Frustrating spins 3/2 on an edge-capped square

All 5 sites have spin s = 3/2. H = Σ J Sᵢ·Sⱼ over 6 bonds:
J = 4 on 1–4, 2–3
J = 1 on 1–5, 2–5
J = x on 1–2, 3–4
As x rises from 0, bound the first point x* at which the ground state's total spin changes.

Bounds are rounded outwards (lower ones down, upper ones up), and the intercepts and slopes of the states' lines are rounded up.

Write H = A + xB. For x ≤ 0, Lieb–Mattis applies to the sublattices {1,2} and {3,4,5}, of spins 2×3/2 = 3 and 3×3/2 = 9/2, so S = 3/2. Let E be the lowest energy with S = 3/2, and F that of the other 7 sectors. Certified diagonalization (<0.1 s) gives, at x = 0:
S | multiplets | energy ≥ | slope ⟨B⟩ ≤
1/2 | 20 | −28.854 | −1.622
3/2 | 34 | −32.098 | 1.630
5/2 | 36 | −27.185 | 2.787
7/2 | 30 | −21.427 | 1.489
9/2 | 20 | −12.660 | 3.508
The 3 sectors left out have energy ≥ −3.352.

Split B into solvable pieces:
  S₁·S₂ ≥ −(3/2)×(3/2 + 1) = −3.75
  S₃·S₄ ≥ −(3/2)×(3/2 + 1) = −3.75
So B ≥ −3.75 − 3.75 = −7.5. By Weyl, F ≥ −28.854 − 7.5x while E's state at x = 0 gives E ≤ −32.097 + 1.63x, so x* ≥ 3.243/9.13 ≥ 0.355.

E and F are concave, so they lie above their chords and below their states' lines ⟨A⟩ + x⟨B⟩. The spin holds while one of E's lines is under F's chords, and has changed once one of F's lines is under E's chords.
x = 2: E ≥ −37.011 with line −27.126 − 4.942x, and F ≥ −35.398 (S = 1/2) with line −26.365 − 4.516x.
  −32.097 + 1.63x minus F's chord is −3.243 at 0 and 6.561 at 2, so x* ≥ 2×3.243/9.804 ≥ 0.66.
x = 1: E ≥ −32.817 with line −29.777 − 3.038x, and F ≥ −31.384 (S = 1/2) with line −27.995 − 3.388x.
  [0, 1] is safe: at worst, where two of E's lines meet at 2.32/4.668, −31.286 < −30.112.
  [1, 2] is safe: at worst, where two of E's lines meet at 2.651/1.904, −34.006 < −32.959.

So S = 3/2 for every x up to 2, and x* is larger, if it exists. Classical spins start to cant near 0.234. Further diagonalization finds a ground state with S = 3/2 at x = 3, 5 and 10.